Bounds on the charge gap of a C₁₁H₁₁ radical with one hexagon in the Hubbard model

The molecule is C₁₁H₁₁, with the SMILES [CH2]C1=CC=CC(=C)C1=CC=C. Its 11 carbons, numbered in that order, have one π orbital each, and the 11 bonds are 1–2–…–7, 8–9–10–11, 2–8 and 6–8. The Hamiltonian is H = −t Σ hᵢⱼ + U Σ nᵢ↑nᵢ↓, where hᵢⱼ = Σσ (c†ᵢσ cⱼσ + h.c.) hops along a bond. Here t = 1 and U = 6, so energies are in units of t.

E(N) is the lowest energy of this finite lattice model with N π electrons and any spin. We bound Δ = E(12) + E(10) − 2E(11), the model's ionization energy less its electron affinity.

Bounds are rounded outwards (lower ones down, upper ones up). Differences and percentages come from the printed numbers.

The Hückel levels are ±2.2957, ±1.5509, ±1.4142, ±1.0918, ±0.3638 and 0, so 11 free electrons leave an open shell, with one in the orbital at 0. Atom by atom, the frontier orbital is (0.50, 0, −0.50, 0, 0.50, 0, −0.50, 0, 0, 0, 0) at 0. The graph is bipartite, so particle–hole symmetry gives E(12) = E(10) + 6.

energy | N = 10 | N = 11 | N = 12 | second difference
free electrons | −13.4328 | −13.4328 | −13.4328 | 0.0000
least interaction energy | 0 | 0 | 6 | 6
best determinant found (upper bounds) | −4.521 | −3.541 | 1.479 | 4.040
Lanczos vector (upper bounds) | −6.022 | −4.529 | −0.022 | 3.014

The Lanczos vectors have spins 0, 1/2 and 0. To prove Δ > 0, lower bounds on E(10) and E(12) must add up to more than 2×(−4.529) = −9.058. For each N we minimize ⟨H⟩ over moments for which ⟨A†B⟩ is a positive semidefinite matrix and ⟨A†(Σnᵢ − N)⟩ = 0, averaging over the symmetry (1↔7, 2↔6, 3↔5), and verify the dual solution in interval arithmetic. For N = 11 every multiplet has a member with total Sᶻ = ½, so that is fixed too. Rung 0 draws A and B from 1, cᵢσ, nᵢ, nᵢ↑nᵢ↓, cᵢ↑cᵢ↓ and the spins Sᵢ, and each later rung adds a family, all together with adjoints, spin-rotated images and i ↔ j.

rung | added | most moments | seconds | E(10) ≥ | E(11) ≥ | E(12) ≥ | Δ ≥ | Δ ≤
0 | – | 285 | 0.5 | −13.433 | −13.433 | −7.433 | −11.808 | 20.822
1 | nᵢ↓cᵢ↑ on the 11 atoms | 384 | 0.5 | −7.584 | −5.614 | −1.584 | −0.110 | 5.184
2 | Sᶻᵢcⱼ↑ + S⁻ᵢcⱼ↓ on the 11 bonds | 729 | 2.4 | −6.862 | −5.024 | −0.862 | 1.334 | 4.004
3 | Sᶻᵢcₖ↑ + S⁻ᵢcₖ↓ on the 14 pairs i, k two bonds apart | 1460 | 10 | −6.637 | −4.784 | −0.637 | 1.784 | 3.524
4 | c†ᵢσ cⱼσ′ and cᵢσ cⱼσ′ on the 11 bonds | 1871 | 17 | −6.622 | −4.781 | −0.622 | 1.814 | 3.518
5 | Sᵢ×Sⱼ on the 11 bonds | 2071 | 20 | −6.622 | −4.768 | −0.622 | 1.814 | 3.492
6 | S⁺ᵢcⱼ↓ on the 11 bonds | 2781 | 34 | −6.622 | −4.761 | −0.622 | 1.814 | 3.478
7 | nᵢcⱼ↑ on the 11 bonds | 3648 | 80 | −6.530 | −4.751 | −0.530 | 1.998 | 3.458

Rung 2 is the first to prove Δ > 0. By the last, 11 electrons are favoured over both 10 and 12 for every chemical potential between −4.529 + 6.530 = 2.001 and −0.530 + 4.529 = 3.999. Rung 2 shows that the determinants' 4.040 is too high. The last brackets on the three energies are 0.508, 0.222 and 0.508 wide, which makes that on Δ 1.460 wide, or 48% of the trial states' |Δ|.

Rung 6 gives these bounds when it is told less about the sector.

rung 6 with | E(10) ≥ | E(11) ≥ | E(12) ≥ | Δ ≥ | Δ ≤
no condition on Sᶻ | −6.622 | −4.785 | −0.622 | 1.814 | 3.526
only ⟨Σnᵢ⟩ = N | −6.622 | −4.785 | −0.622 | 1.814 | 3.526

These are some of the last rung's uncertified moments, with the symmetry-averaged trial states' in brackets.

moment | N = 10 | N = 11 | N = 12
⟨n₁⟩ | 0.940 (0.933) | 1.000 (1.000) | 1.060 (1.067)
⟨n₂⟩ | 0.876 (0.877) | 1.000 (1.000) | 1.124 (1.123)
⟨n₃⟩ | 0.895 (0.850) | 1.000 (1.000) | 1.105 (1.150)
⟨n₄⟩ | 0.908 (0.879) | 1.000 (1.000) | 1.092 (1.121)
⟨n₈⟩ | 0.855 (0.904) | 1.000 (1.000) | 1.145 (1.096)
⟨n₉⟩ | 0.900 (0.935) | 1.000 (1.000) | 1.100 (1.065)
⟨n₁₀⟩ | 0.950 (0.976) | 1.000 (1.000) | 1.050 (1.024)
Σ⟨nᵢ↑nᵢ↓⟩ | 0.488 (0.520) | 0.641 (0.627) | 1.488 (1.520)

For other values of U rung 5 gives:

U | E(10) | E(11) | E(12) | Δ ≥ | trial Δ | Δ ≤
1 | [−11.401, −11.344] | [−11.026, −10.976] | [−10.401, −10.344] | 0.150 | 0.264 | 0.364
2 | [−9.866, −9.677] | [−9.110, −8.974] | [−7.866, −7.677] | 0.216 | 0.594 | 0.866
4 | [−7.834, −7.378] | [−6.414, −6.173] | [−3.834, −3.378] | 0.678 | 1.590 | 2.072
8 | [−5.846, −5.190] | [−3.730, −3.530] | [2.154, 2.810] | 3.368 | 4.680 | 5.080
16 | [−4.440, −3.775] | [−1.927, −1.839] | [11.560, 12.225] | 10.798 | 12.128 | 12.304